Ground-state conditions on ⟨X⟩ for the transverse-field Ising ferromagnet on a five-coordinated tetragonal net, J = (−1, −0.2), h = 0.5

Spins 1/2 with Pauli matrices X, Y, Z sit on an infinite five-coordinated tetragonal net. Its 3D cell has two sites (A1, A2), and A2(0,0,1) is A2 shifted by (0,0,1) cells. Each cell's five bonds form two symmetry classes:
class 1, J₁ = −1: A1–A2(0,0,1) (making dimers)
class 2, J₂ = −0.2: A1–A2, A1–A2(−1,0,0), A1–A2(0,1,0), A1–A2(−1,1,0) (making sheets)
H = Σ J ZᵢZⱼ − h Σ Xᵢ counts each bond once, with h = 0.5. Bound x, the mean of ⟨X⟩ over the sites, from both sides, for every periodic state that has the least energy per site, e.

Bounds and ranges are rounded outwards (lower ends down, upper ends up). Widths and percentages come from the printed numbers.

Let z₁, z₂ be the means of ⟨ZZ⟩ over each class and x that of ⟨X⟩ over the sites. Then e = −0.5 z₁ − 0.4 z₂ − 0.5 x. A ground state is stationary, ⟨[H, O]⟩ = 0 for any local O. It is also stable, ⟨P†[H, P]⟩ ≥ 0, as no local operator P can lower its energy (Bratteli–Kishimoto–Robinson). Both conditions are linear in the state, so they survive averaging over symmetries.

Call A1 site 0 and its neighbours A2(0,0,1), A2, A2(−1,0,0), A2(0,1,0), A2(−1,1,0) sites 1 to 5. Then
  [H, Z₀]/2i = 0.5 Y₀
  [H, Y₀]/2i = −0.5 Z₀ + X₀Z₁ + 0.2 X₀Z₂ + 0.2 X₀Z₃ + 0.2 X₀Z₄ + 0.2 X₀Z₅
For P = aZ₀ + ibY₀, stability reads a²(0.5 x) + 2ab(0.5) + b²(0.5 x + z₁ + 0.8 z₂) ≥ 0 for all real a and b. So x > 0 and, since |⟨ZZ⟩| ≤ 1, the determinant gives 0.5 x² + 1.8 x ≥ 0.5. That alone proves x ≥ 0.259.
Stationarity of Y₀Z₁, with equivalent strings merged, is
  x + 0.5 ⟨Y₀Y₁⟩ − 0.5 z₁ + 0.8 ⟨X₀Z₁Z₂⟩ = 0.

Any state bounds e from above. These repeat a unit along the given cell vectors, perhaps with commuting or disjoint gates on top, so that interval arithmetic can evaluate them on the infinite lattice.
optimized unit | repeated by | e ≤
two unentangled spins | (1,0,0) (0,1,0) (0,0,1) | −0.9694
two spins with 5 commuting gates exp(−iθSᶻSᶻ), one a bond, in local axes | (1,0,0) (0,1,0) (0,0,1) | −0.9704
one 16-site cluster | (2,−1,1) (1,2,−1) (0,1,1) | −0.9703
one 16-site cluster joined by four 4-site gates | (2,−1,1) (1,2,−1) (0,1,1) | −0.9704

The matrix ⟨P†Q⟩ over any list of operators is positive semidefinite in every state. A ground state averaged over symmetries keeps its energy, so entries can be equated under translations and 16 point operations, and many vanish or coincide by spin symmetries and time reversal. Optimizing over the remaining entries, or moments, is a semidefinite program, whose dual certificate is verified in interval arithmetic. The list is centred on A1, with 1 included, and reach is the sum of an operator's sites' distances from the centre, in bonds. This positivity uses X, Y, Z to reach 2 (66); H's own bond strings to reach 3 (25); other Pauli strings on bonds to reach 1 (40); products of spins two steps apart to reach 2 (234). Stability uses X, Y, Z to reach 2 (66); bond strings to reach 1 (45). The equations come from those short products O of two listed operators whose commutator needs no new moment. Each row minimizes and maximizes x, and also e where no trial energy is assumed.
row | constraints | moments | equations | x | width, of the possible 2 | e | seconds for x
1 | positivity, and e at most the unentangled state's | 1048 | 0 | 0.247 to 0.330 | 4.2% | ≥ −0.9708 | 3
2 | positivity, and e at most the best trial state's | 1048 | 0 | 0.267 to 0.309 | 2.1% | ≥ −0.9708 | 3
3 | positivity and stationarity, with no trial state | 1048 | 18 | −0.716 to 0.716 | 72% | −0.9707 to 0.9707 | 2
4 | row 3, and stability for P on one site | 1048 | 18 | 0.277 to 0.716 | 22% | −0.9707 to −0.5418 | 3
5 | row 3, and stability for sums of one-site operators | 1114 | 39 | 0.279 to 0.703 | 21% | −0.9707 to −0.5951 | 3
6 | row 5, with bond strings in those sums | 1364 | 105 | 0.285 to 0.689 | 20% | −0.9707 to −0.7182 | 6
7 | row 6 without stationarity | 1364 | 0 | 0.285 to 0.702 | 21% | −0.9708 to −0.7145 | 6
8 | row 6, and e at most the best trial state's | 1364 | 105 | 0.285 to 0.291 | 0.30% | ≥ −0.9707 | 8
9 | row 8 with longer lists | 3574 | 268 | 0.285 to 0.288 | 0.15% | ≥ −0.9706 | 95

Row 9 takes X, Y, Z to reach 3 (165); three-spin products to reach 2 (270) for positivity and X, Y, Z to reach 3 (165) for stability. The trial energy alone (row 2) leaves a window of 0.042, stability and stationarity alone (row 6) leave 0.404, and together (row 8) they leave 0.006. With no wavefunction at all, the conditions prove e ≤ −0.7182, which is weaker than even the unentangled state.

The rows' certificates aren't printed. Row 9 gives the best lower bound on e, and a trial state the best upper one. So −0.9706 ≤ e ≤ −0.9704. Quantum Monte Carlo on 768 sites at temperature 1/10 gives an uncertified −0.9703 ± 0.0004, which is 0.0001 above the upper bound, but within its error of it.
The result is 0.285 ≤ x ≤ 0.288, from row 9. The unentangled state has 0.278, which is ruled out, and the best trial state has 0.285. Row 8 also bounds other symmetry-averaged means:
mean | proved range
z₁ | 0.919 to 0.923
z₂ | 0.912 to 0.917
ZZ on A1–A1(1,0,0) (2 steps apart) | 0.911 to 0.917
ZZ on A1–A1(0,0,1) (2 steps apart) | 0.912 to 0.917
ZZ on A1–A2(1,0,1) (3 steps apart) | 0.911 to 0.917
ZZ on A1–A2(−1,1,−1) (3 steps apart) | 0.907 to 0.920

At other fields, row 6 needs no trial state to give:
h | x | e | width of e's range, relative to its lower end
0.1 | 0.055 to 0.322 | −0.9028 to −0.4984 | 45%
0.3 | 0.168 to 0.557 | −0.9252 to −0.5786 | 37%
0.7 | 0.409 to 0.784 | −1.0411 to −0.8778 | 16%
0.9 | 0.542 to 0.848 | −1.1385 to −1.0482 | 7.9%
1.3 | 0.822 to 0.919 | −1.4213 to −1.4084 | 0.91%